Contact forces on a line: energy bounds for ABCD with masses 2 : 1 : 1 : 3

Particles on a continuous line, at zero total momentum, have H = Σpᵢ²/2mᵢ − Σgᵢⱼ δ(xᵢ − xⱼ), with ħ = 1, masses m_A = 2, m_B = 1, m_C = 1 and m_D = 3, and couplings g_AB = 3, g_AC = 1, g_AD = 2, g_BC = 0, g_BD = 2 and g_CD = 1. Bound the bottom E of the spectrum of ABCD, and test its stability.

Bounds given as decimals are rounded outwards (lower ones down, upper ones up), and decimal values of ε down. Percentages come from the printed numbers.

Pairs. If the kinetic energy is shared out as Σaᵢⱼpᵢⱼ², with pᵢⱼ conjugate to xᵢ − xⱼ, each attractive pair contributes at least −g²/4a. With μ the reduced mass, the naive a = 1/(6μ) drops the pairs' overall motion, and Hall and Post's a = (mᵢ + mⱼ)/(2μΣm) does not. Their optimized version also mixes spectators' momenta into each pᵢⱼ (particles are numbered alphabetically). Percentages are gaps to the best upper bound, relative to its size.
The attractive pairs AB, AC, AD, BD and CD get a = (1/4, 1/4, 5/36, 2/9, 2/9) and E ≥ −9 − 1 − 36/5 − 9/2 − 9/8 = −913/40 (116%), or a = (9/28, 9/28, 25/84, 8/21, 8/21) and E ≥ −7 − 7/9 − 84/25 − 21/8 − 21/32 ≥ −14.42 (37%). With p₁₂ = (p₁ − p₂)/2 + (4/21)p₃ + (19/126)p₄, p₁₃ = (p₁ − p₃)/2 + (181/440)p₂ + (169/440)p₄, p₁₄ = (p₁ − p₄)/2 + (1/90)p₂ − (1/15)p₃, p₂₄ = (p₂ − p₄)/2 − (9/64)p₁ − (15/64)p₃ and p₃₄ = (p₃ − p₄)/2 − (175/428)p₁ − (45/107)p₂, the shares can be a = (0.5269, 0.3328, 0.2983, 0.3632, 0.3239), rounded down, and E ≥ −11.90 (13%).

Orderings. Cut space into the orderings of the particles, and split each contact's g into shares y and y′ for the two orderings that meet there. In one ordering, give the particles numbers u that step up by y from left to right. Completing the squares |∂ᵢΨ + 2mᵢuᵢΨ|², with Σmu shifted to 0, absorbs those shares and leaves the energy ε = −2[Σmu² − (Σmu)²/Σm], so E ≥ min ε. One choice is y = g/2. Another is Barta's, 2mᵢuᵢ = −∂ᵢ ln ψ for ψ = exp(−Σκᵢⱼ|xᵢ − xⱼ|) with κ = μg, and then ε is ψ's local energy. Mirror images are counted together.
Here κ = 2 (AB), 2/3 (AC), 12/5 (AD), 0 (BC), 3/2 (BD) and 3/4 (CD).
ordering | ε for y = g/2 | 2mu from ψ | its ε
ABCD | −69/7 | −76/15, 1/2, −1/12, 93/20 | −203/20
ABDC | −132/7 | −76/15, 1/2, 63/20, 17/12 | −46/5
ACBD | −41/7 | −76/15, −1/12, 1/2, 93/20 | −203/20
ACDB | −41/7 | −76/15, −1/12, 33/20, 7/2 | −13
ADBC | −8 | −76/15, 3/20, 7/2, 17/12 | −271/20
ADCB | −33/7 | −76/15, 3/20, 17/12, 7/2 | −271/20
BACD | −69/7 | −7/2, −16/15, −1/12, 93/20 | −601/60
BADC | −87/7 | −7/2, −16/15, 63/20, 17/12 | −136/15
BCAD | −41/7 | −7/2, −17/12, 4/15, 93/20 | −43/4
BDAC | −61/7 | −7/2, −33/20, 56/15, 17/12 | −166/15
CABD | −153/7 | −17/12, −56/15, 1/2, 93/20 | −493/60
CBAD | −15 | −17/12, −7/2, 4/15, 93/20 | −43/4
Halving is limited by CABD, where u = (0, 1/2, 2, 3) and E ≥ −2[63/2 − 12²/7] = −153/7 (107%). Barta's choice is limited by ADBC, and gives E ≥ −271/20 (28%).

Best shares. Maximizing min ε, with y + y′ ≥ g at each contact, is a convex problem, whose solution is rounded here. The last column compares its multipliers with the orderings' probabilities in the best one-term trial state, each rounded so that they add up to 1.
ordering | y | ε | probability
ABCD | 1.492, −0.204, 0.803 | −10.59 | 0.035 / 0.035
ABDC | 1.415, 0.521, 0.197 | −10.59 | 0.104 / 0.111
ACBD | 1.188, 0.204, 0.704 | −10.59 | 0.032 / 0.031
ACDB | 1.068, 0.346, 1.296 | −10.59 | 0.050 / 0.043
ADBC | 1.164, 1.479, −0.844 | −10.59 | 0.124 / 0.111
ADCB | 1.146, 0.654, 0.844 | −10.60 | 0.054 / 0.048
BACD | 1.508, 0.321, 0.764 | −10.60 | 0.050 / 0.049
BADC | 1.585, 0.857, 0.236 | −10.59 | 0.148 / 0.158
BCAD | 0.95, 0.679, 0.854 | −10.59 | 0.050 / 0.049
BDAC | 1.435, 1.143, −0.068 | −10.60 | 0.144 / 0.144
CABD | −0.188, 1.352, 0.565 | −10.59 | 0.094 / 0.105
CBAD | −0.95, 1.648, 0.836 | −10.60 | 0.115 / 0.116
So E ≥ −10.60, and with six decimals in y, E ≥ −10.590 (0.34%, 0.09 s).

Upper bounds. The state exp(−Σ c × gap between neighbours) is continuous if each rate c depends only on the two groups that the gap separates, and an ordering then has weight Π1/c, as does its mirror image.
Barta's ψ has c = 76/15 (A|BCD), 7/2 (B|ACD), 17/12 (C|ABD), 93/20 (D|ABC), 137/30 (AB|CD), 103/20 (AC|BD) and 59/12 (AD|BC), and the weighted mean of its ε gives E ≤ −10.49. Rates (5, 3.5, 1.5, 4.8, 4.8, 5.3, 4.8) give −10.530, and a sum of six such terms gives −10.554 (7.8 s).

Result. The same method bounds the fragments, whose energies are the break-up thresholds. For the whole cluster, −10.590 ≤ E ≤ −10.554. The thresholds obey E(ABD) ≥ −9.208, E(ACD) ≥ −3.690, E(CD) + E(AB) ≥ −3.375 and E(ABC) ≥ −3.370, and the rest are no lower than the last, so ABCD is stable by at least 1.3.